Exactly solvable pieces for the spin-5/2 Heisenberg model on a six-coordinated trigonal net, J = (1, 1/3, 1/4)

Spins 5/2 sit on an infinite six-coordinated trigonal net. Its 3D cell has six sites (A1 to A6), and A2(0,1,0) is A2 shifted by (0,1,0) cells. Each cell's 18 bonds form three symmetry classes:
class 1, J₁ = 1: A1–A2, A1–A2(0,1,0), A3–A4, A3–A4(1,0,0), A5–A6(0,1,0), A5–A6(0,1,−1) (making chains)
class 2, J₂ = 1/3: A1–A5, A1–A5(1,0,0), A2–A3, A2–A3(0,0,−1), A4–A6, A4–A6(0,1,0) (making chains)
class 3, J₃ = 1/4: A1–A2(1,0,0), A1–A2(0,1,−1), A3–A4(0,0,1), A3–A4(1,−1,0), A5–A6, A5–A6(1,1,−1) (making chains)
H = Σ J Sᵢ·Sⱼ counts each bond once, with ħ = 1. Bound the ground-state energy per site, e.

Decimal bounds are rounded outwards (lower ones down, upper ones up). Gaps and percentages come from the printed numbers.

Let cₖ be the mean of ⟨S·S⟩ over class k. The classes have 1, 1 and 1 bonds per site, so e = c₁ + (1/3)c₂ + (1/4)c₃. An operator inequality on a small piece, averaged over its symmetry copies, constrains c₁, c₂ and c₃ in any state. Minimizing e under such constraints gives a lower bound. A piece's sites are numbered as listed, and a sum of spins shares its letter with its quantum number.

Single bonds allow −35/4 ≤ c₁, c₂, c₃ ≤ 25/4, so e ≥ −665/48, with the optimum c = (−35/4, −35/4, −35/4).

Stars.
(a) On the three-arm star {A1, A2, A5, A2(0,1,0)}, K = S₂+S₃+S₄ and T = S₁+K give S₁·K = (1/2)T(T+1) − (1/2)K(K+1) − 35/8, with minimum −85/4 at (K, T) = (15/2, 5) (next −75/4 at (13/2, 4), then −65/4 at (11/2, 3)). Its bonds 1–2, 1–4 (class 1) and 1–3 (class 2) give 2c₁ + c₂ ≥ −85/4, which the last optimum's −105/4 violates.
(b) The three-arm star {A1, A2, A2(1,0,0), A2(0,1,0)} has the levels of (a). Its bonds 1–2, 1–4 (class 1) and 1–3 (class 3) give 2c₁ + c₃ ≥ −85/4, which the last optimum's −105/4 violates.
(c) On the four-arm star {A1, A2, A5, A2(0,1,0), A5(1,0,0)}, K = S₂+S₃+S₄+S₅ and T = S₁+K give S₁·K = (1/2)T(T+1) − (1/2)K(K+1) − 35/8, with minimum −55/2 at (K, T) = (10, 15/2) (next −25 at (9, 13/2), then −45/2 at (8, 11/2)). Its bonds 1–2, 1–4 (class 1) and 1–3, 1–5 (class 2) give 2c₁ + 2c₂ ≥ −55/2, which the last optimum's −35 violates.
By (a), (b) and (c), e = (1/6)(2c₁ + c₂) + (1/4)(2c₁ + c₃) + (1/12)(2c₁ + 2c₂) ≥ −85/24 − 85/16 − 55/24 = −535/48, now at c = (−15/2, −25/4, −25/4).

Complete multipartite pieces.
(d) On the square {A1, A1(1,0,0), A2(1,0,0), A5(1,0,0)} (opposite corners first), K = S₁+S₂, L = S₃+S₄ and T = K+L give K·L = (1/2)T(T+1) − (1/2)L(L+1) − (1/2)K(K+1), with minimum −30 at (K, L, T) = (5, 5, 0) (next −29 at (5, 5, 1)). Its bonds 2–3 (class 1), 1–4, 2–4 (class 2) and 1–3 (class 3) give c₁ + 2c₂ + c₃ ≥ −30, which the last optimum's −105/4 satisfies.
They gain nothing, as c = (−15/2, −25/4, −25/4) still satisfies the one inequality kept for these pieces.

Trial states give upper bounds.
Put A2, A4 and A5 down and A1, A3 and A6 up in every cell. Then 6 of 6, 6 of 6 and 6 of 6 bonds are antiparallel, so c = (−25/4, −25/4, −25/4) and e ≤ −475/48 < −9.8958.
On each antiparallel bond of class 1, with i up and j down, now apply exp(−2iθ SˣᵢSʸⱼ), and write s = sin θ, u = cos θ. These gates commute, and a partner of spin S shortens a site's mean spin by u^(2S). Summing 2S over a site's partners gives m = 10. With g = uᵐ⁻¹, a gated bond's ⟨S·S⟩ is multiplied by gᵢgⱼ + s(gᵢ + gⱼ), and any other's by u^(2S) for each partner that its ends don't share:
  c₁ = −(25/4)u¹⁸ − (25/2)su⁹
  c₂ = −(25/4)u²⁰
  c₃ = −(25/4)u²⁰
At s = 0.07, c ≈ (−6.8356, −5.9504, −5.9504) and e ≤ −10.3066.

Each row keeps the pieces above it, except in the last column. Gaps run from the exact fractions above to the −10.3066 of the gated state, relative to its magnitude.
pieces added | inequalities kept for these pieces (the strongest for each left side) | e ≥ | gap | e ≥ from these and single bonds
single bonds | 6 | −13.8542 | 34% | −13.8542
stars | 16 | −11.1459 | 8.1% | −11.1459
complete multipartite pieces | 1 | −11.1459 | 8.1% | −13.0209
The last column also rests on:
  for complete multipartite pieces, e = (5/6)c₁ + (1/12)c₃ + (1/6)(c₁ + 2c₂ + c₃) ≥ −175/24 − 35/48 − 5 = −625/48
Of the inequalities kept in all rows together, 13 aren't printed above, as no bound in the table needs them.

So −11.1459 ≤ e ≤ −10.3066. The gated state leaves slack 1.6284 in (a), 1.6284 in (b) and 1.9280 in (c). Multiplied by 1/6, 1/4 and 1/12, that is 32%, 49% and 19% of the gap of 0.8393. With e ≤ −10.3066, the inequalities above force c₁ ≤ −5.492; −8.189 ≤ c₂ ≤ −1.857; c₃ ≤ −1.226.

Varying J₃ alone also uses:
  2c₁ ≥ −15, from equal weights on the two-arm star {A1, A2, A2(0,1,0)}
  c₁ + 2c₃ ≥ −85/4, from equal weights on the three-arm star {A1, A2, A2(1,0,0), A2(0,1,−1)}
  c₂ + 2c₃ ≥ −85/4, from equal weights on the three-arm star {A1, A5, A2(1,0,0), A2(0,1,−1)}
  2c₁ + 2c₃ ≥ −55/2, from equal weights on the four-arm star {A1, A2, A2(1,0,0), A2(0,1,0), A2(0,1,−1)}
  2c₁ + 2c₂ + 2c₃ ≥ −40, from equal weights on the six-arm star {A1, A2, A5, A2(1,0,0), A2(0,1,0), A5(1,0,0), A2(0,1,−1)}
The bound is then a broken line:
J₃ | optimal c | e ≥
0 to 1 | (−15/2, −25/4, −25/4) | −115/12 − (25/4)J₃
1 to 2 | (−25/4, −25/4, −15/2) | −25/3 − (15/2)J₃